Enclosing the natural occupation numbers of HSMg

HSMg lies in the yz plane, with z pointing from S to Mg and H on the +y side. It has S–H = 1.36 Å, S–Mg = 2.36 Å and ∠HSMg = 92°. Ĥ is the Coulomb Hamiltonian of 7 electrons (22 more are frozen) in 8 orbitals: 10a′² 11a′² 3a″² 12a′¹ of Hartree–Fock (ROHF) in cc-pVDZ, and the 4 virtual combinations closest to the ANO-RCC-MB space. Its rounded integrals define a finite-basis problem, not the continuum one. Energies are in mEh, with totals counted from E(ROHF) = −597.755 Eh. The spin-averaged Fock levels are 10a′ −496 (66% on S), 11a′ −387 (87% on S), 3a″ −340 (94% on S), 12a′ −126 (96% on Mg), 13a′ 71 (98% on Mg), 4a″ 83 (94% on Mg), 14a′ 207 (76% on Mg) and 15a′ 399 (52% on H). Percentages are uncertified weights of orbitals on atoms and, below, of vectors in excitations i → a of the ROHF determinant (only the largest are listed).

ψ is the lowest of 1204 ²A′ states (in Cs), and n₁ ≥ … ≥ n₈ are the eigenvalues of its spin-summed one-electron density matrix. Given sharp floors L under its energy and β under the next level, bound them from the energies E and occupations of trial states φ: Ritz vectors in the Hartree–Fock determinant's Krylov spaces. Bounds are rounded outwards. Widths are taken from the printed bounds; other table entries, intermediate steps and diagnostics use unrounded values.

As an exception, sums of occupations come from their rounded bounds. The margin (±) from Weyl's inequality is rounded up.

The second ²A′ level (90% 12a′ → 13a′), rounded down, is β = 90. A verified Cholesky factorization of Ĥ − β plus a rank-one term proves that only ψ lies below it (this step needs the whole matrix, and is not timed below). A converged Temple bound gives L ≈ −22.910. By Eckart, the angle between φ and ψ has sin²θ ≤ (E − L)/(β − L). Half of any orbital's occupation is a probability, sin²α, and no measurement separates two states by more than their angle, so α moves by at most θ. By min–max this holds for each n_k.

Krylov 4 lies 0.76039 above L, so θ ≤ arcsin √(0.76039/112.910) ≈ 0.08216. Its n₅ = 0.0219 has α = 0.1049, so ψ's lies between 2 sin²(0.1049 − θ) and 2 sin²(0.1049 + θ), in [0.001, 0.070]. Its n₃ = 1.9770 has α = 1.4632, so ψ's lies between 2 sin²(1.4632 − θ) and 2 sin²(1.4632 + θ), in [1.928, 1.999]. Weyl's inequality with the trace distance gives only n₅ = 0.0219 ± 0.165, which does not even prove it positive. The last column divides by the uncertified true n₅ = 0.0217.
φ | dimension | ms to find φ | E − L | θ ≤ | true θ (uncertified) | n₃ of φ | of ψ | n₅ of φ | of ψ | width/n₅
ROHF | 1 | <0.1 | 22.9 | 0.468 | 0.19 | 2 | [1.594, 2] | 0 | [0, 0.406] | 19
Krylov 2 | 2 | 3 | 3.19 | 0.169 | 0.11 | 1.9758 | [1.848, 2] | 0.0246 | [0, 0.153] | 7.1
Krylov 4 | 4 | 7 | 0.760 | 0.0822 | 0.058 | 1.9770 | [1.928, 1.999] | 0.0219 | [0.001, 0.070] | 3.2
Krylov 6 | 6 | 10 | 0.258 | 0.0479 | 0.031 | 1.9772 | [1.952, 1.994] | 0.0211 | [0.006, 0.046] | 1.8
Krylov 8 | 8 | 13 | 0.0574 | 0.0226 | 0.014 | 1.9768 | [1.966, 1.986] | 0.0218 | [0.013, 0.033] | 0.92
Krylov 12 | 12 | 20 | 0.00332 | 0.00543 | 0.0038 | 1.9769 | [1.9745, 1.9792] | 0.0217 | [0.0194, 0.0240] | 0.21
Krylov 16 | 16 | 27 | 0.000349 | 0.00176 | 0.0012 | 1.9769 | [1.9760, 1.9776] | 0.0217 | [0.0209, 0.0225] | 0.074

With Krylov 16's θ ≤ 0.00176:
occupation | φ's natural orbital | in φ | α | in ψ
n₁ | 100% 3a″ | 1.9898 | 1.4994 | [1.9893, 1.9904]
n₂ | 81% 11a′ | 1.9818 | 1.4752 | [1.9811, 1.9825]
n₃ | 82% 10a′ | 1.9769 | 1.4630 | [1.9760, 1.9776]
n₄ | 100% 12a′ | 0.9974 | 0.7841 | [0.9939, 1.0010]
n₅ | 98% 15a′ | 0.0217 | 0.1044 | [0.0209, 0.0225]
n₆ | 100% 4a″ | 0.0132 | 0.0812 | [0.0126, 0.0138]
n₇ | 95% 14a′ | 0.0126 | 0.0794 | [0.0120, 0.0132]
n₈ | 97% 13a′ | 0.0067 | 0.0578 | [0.00626, 0.00708]

The weak occupations, from n₅ on, add up to [0.0517, 0.0566], while 7 less the others gives [0.048, 0.060]. Between 0.02 and 1.98, a common rule for choosing active orbitals, lie n₃ to n₅, and provably no others. Lowering L by 0.1 would widen n₅ to [0.011, 0.036], by 1 to [0.0002, 0.0776] and by 10 to [0, 0.295].

Varying S–Mg, with new orbitals, Krylov 16 gives:
S–Mg | E − L | β − L | θ ≤ | n₃ of φ | of ψ | n₅ of φ | of ψ
2.10 Å | 0.000200 | 115 | 0.00133 | 1.9778 (10a′) | [1.9772, 1.9784] | 0.0214 (15a′) | [0.0208, 0.0220]
2.36 Å | 0.000349 | 113 | 0.00176 | 1.9769 (10a′) | [1.9760, 1.9776] | 0.0217 (15a′) | [0.0209, 0.0225]
2.80 Å | 0.00431 | 97 | 0.00667 | 1.9543 (11a′) | [1.9502, 1.9582] | 0.0311 (14a′) | [0.0278, 0.0345]
3.20 Å | 0.0338 | 62 | 0.0234 | 1.9085 (11a′) | [1.887, 1.927] | 0.0583 (14a′) | [0.043, 0.075]